Building a superpotential for a well behind a barrier, one function at a time

In the continuum in three dimensions, H = −∇² + V(r) (ħ = 1, mass ½), with V(r) = 40(r − 3)e^(−r). Bound the lowest level E with ℓ = 0 and with ℓ = 1 by factorizing H. Errors are relative to the binding energy.

Bounds are rounded outwards (lower ones down, upper ones up). Errors come from the printed numbers, unless stated otherwise.

For ℓ = 0 and any φ(r), let A = d/dr − 1/r + φ. On reduced radial functions H = A†A + L, where L = V + φ′ + 2φ/r − φ², so E ≥ inf L (Barta), as A†A ≥ 0. If the solution of Au = 0 has a finite norm and energy, it gives the upper bound ⟨L⟩. Maximizing inf L is a convex problem. Of 27 candidate terms, each step adds the one that does best and can be rounded and proved in interval arithmetic, with near ties going to the shorter formula. A few of the others, picked by rank, are compared with it, using unrounded and uncertified optima. The tables give each step's bounds, L at a few radii, and the time to round and prove the lower bound. Errors are measured from the middle of the node count's interval.

1. Alone, r e^(−2r) leaves an error of 5.6%. Using r/(0.25 + r²) instead would make it 1.2 times as large, and using r/√(0.04 + r²) instead would make it 1.3 times as large. With φ = 22r e^(−2r), L = −120e^(−r) + 40r e^(−r) + 66e^(−2r) − 44r e^(−2r) − 484r²e^(−4r) ≥ −64.3, tightest at r ≈ 0.33.
2. Adding r/√(1 + r²) removes 67% of the error. That gain would be 94% as large with r e^(−r), under 1% with 1/√r and under 1% with a constant. With φ = 14r e^(−2r) + 5.35r/√(1 + r²), L = 16.05/√(1 + r²) − 28.6225r²/(1 + r²) − 5.35r²/(1 + r²)^(3/2) − 120e^(−r) + 40r e^(−r) + 42e^(−2r) − 28r e^(−2r) − 149.8r²e^(−2r)/√(1 + r²) − 196r²e^(−4r) ≥ −62, tightest at r ≈ 0 and 0.42. Here u = r exp(−5.35√(1 + r²) + 3.5e^(−2r) + 7r e^(−2r)).
3. Adding r/√(0.25 + r²) removes 93% of the error. That gain would be 95% as large with r e^(−4r²), 87% with e^(−2r) and 71% with 1/r. With φ = 18.2r e^(−2r) + 13r/√(1 + r²) − 5.76r/√(0.25 + r²), φ′ = 18.2(1 − 2r)e^(−2r) + 13/(1 + r²)^(3/2) − 11.52/(1 + 4r²)^(3/2) and L ≥ −60.972, tightest at r ≈ 0.22 and 0.54.
4. Adding r e^(−5r) removes 34% of the error. That gain would be 55% as large with r e^(−r²). With φ = 12r e^(−2r) + 10.54r/√(1 + r²) − 2.735r/√(0.25 + r²) + 2.62r e^(−5r), φ′ = (12 − 24r)e^(−2r) + 10.54/(1 + r²)^(3/2) − 5.47/(1 + 4r²)^(3/2) + 2.62(1 − 5r)e^(−5r) and L ≥ −60.945, tightest at r ≈ 0.25 and 0.51.
5. Adding r/(1 + r²) removes 96% of the error. That gain would be 85% as large with r e^(−r). With φ = −2.6r e^(−2r) + 4.1r/√(1 + r²) + 3.39r/√(0.25 + r²) + 8.9575r e^(−5r) + 2.46635r/(1 + r²), φ′ = 2.6(2r − 1)e^(−2r) + 4.1/(1 + r²)^(3/2) + 6.78/(1 + 4r²)^(3/2) + 8.9575(1 − 5r)e^(−5r) − 2.46635(1 + r)(r − 1)/(1 + r²)² and L ≥ −60.8941, tightest at r ≈ 0.17, 0.35 and 0.65.

A validated node count gives −60.8922256 < E < −60.8922255.
step | lower | error | upper | error | L(0.05) | L(0.18) | L(0.32) | L(0.5) | L(0.9) | time
1 | −64.3 | 5.6% | u ∉ L² | – | −55.5 | −61.3 | −64.2 | −60.8 | −40.5 | 30 ms
2 | −62 | 1.8% | −60.855 | 0.061% | −60.3 | −60.1 | −61.6 | −61.6 | −53.3 | 80 ms
3 | −60.972 | 0.13% | −60.8907 | 0.0025% | −60.653 | −60.945 | −60.920 | −60.963 | −58.95 | 0.1 s
4 | −60.945 | 0.087% | −60.89164 | 0.00096% | −60.674 | −60.901 | −60.931 | −60.944 | −59.64 | 0.2 s
5 | −60.8941 | 0.0031% | −60.8922235 | 3.4×10⁻⁶% | −60.8715 | −60.8939 | −60.8938 | −60.8923 | −60.8347 | 0.3 s

Refitting without one term multiplies the final unrounded error by 4.8 (r e^(−2r)), 4.8 (r/√(1 + r²)), 15 (r/√(0.25 + r²)), 41 (r e^(−5r)) and 29 (r/(1 + r²)).

For ℓ = 1, L = V + φ′ + 4φ/r − φ².

1. Alone, r e^(−r) leaves an error of 4.9%. Using r/(0.25 + r²) instead would make it 2.5 times as large, and using r/√(0.01 + r²) instead would make it 2.6 times as large. With φ = 15.63r e^(−r), L = −41.85e^(−r) + 24.37r e^(−r) − 244.2969r²e^(−2r) ≥ −41.9, tightest at r ≈ 0 and 0.71.
2. Adding r e^(−r²) removes 76% of the error. That gain would be 97% as large with r/√(0.25 + r²). With φ = 22r e^(−r) − 5.6r e^(−r²), L = −10e^(−r) + 18r e^(−r) − 484r²e^(−2r) − 28e^(−r²) + 11.2r²e^(−r²) + 246.4r²e^(−r(1 + r)) − 31.36r²e^(−2r²) ≥ −40.41, tightest at r ≈ 0.51.
3. Adding r e^(−4r²) removes 63% of the error. That gain would be 95% as large with r/(0.25 + r²). With φ = 21.7r e^(−r) − 5.17r e^(−r²) − 0.55r e^(−4r²), L = −11.5e^(−r) + 18.3r e^(−r) − 470.89r²e^(−2r) − 25.85e^(−r²) + 10.34r²e^(−r²) + 224.378r²e^(−r(1 + r)) − 26.7289r²e^(−2r²) − 2.75e^(−4r²) + 4.4r²e^(−4r²) + 23.87r²e^(−r(1 + 4r)) − 5.687r²e^(−5r²) − 0.3025r²e^(−8r²) ≥ −40.11, tightest at r ≈ 0, 0.49 and 1.1.

A validated node count gives −39.938 < E < −39.937.
step | lower | error | upper | error | L(0.1) | L(0.33) | L(0.51) | L(0.73) | L(1) | time
1 | −41.9 | 4.9% | u ∉ L² | – | −37.7 | −38.1 | −40.6 | −41.8 | −39.5 | 20 ms
2 | −40.41 | 1.2% | u ∉ L² | – | −37.09 | −39.62 | −40.41 | −39.93 | −39.64 | 60 ms
3 | −40.11 | 0.43% | u ∉ L² | – | −38.80 | −39.82 | −40.10 | −39.94 | −40.03 | 0.1 s

At step 2 the dual optimum (uncertified), the lowest-energy distribution that these terms can't rule out, puts probabilities 0.9996 and 0.0004 at r ≈ 0.501 and 1.28. Its ⟨r⟩ ≈ 0.501 and ⟨V⟩ ≈ −60.6 compare with the true 0.527 and −60.3.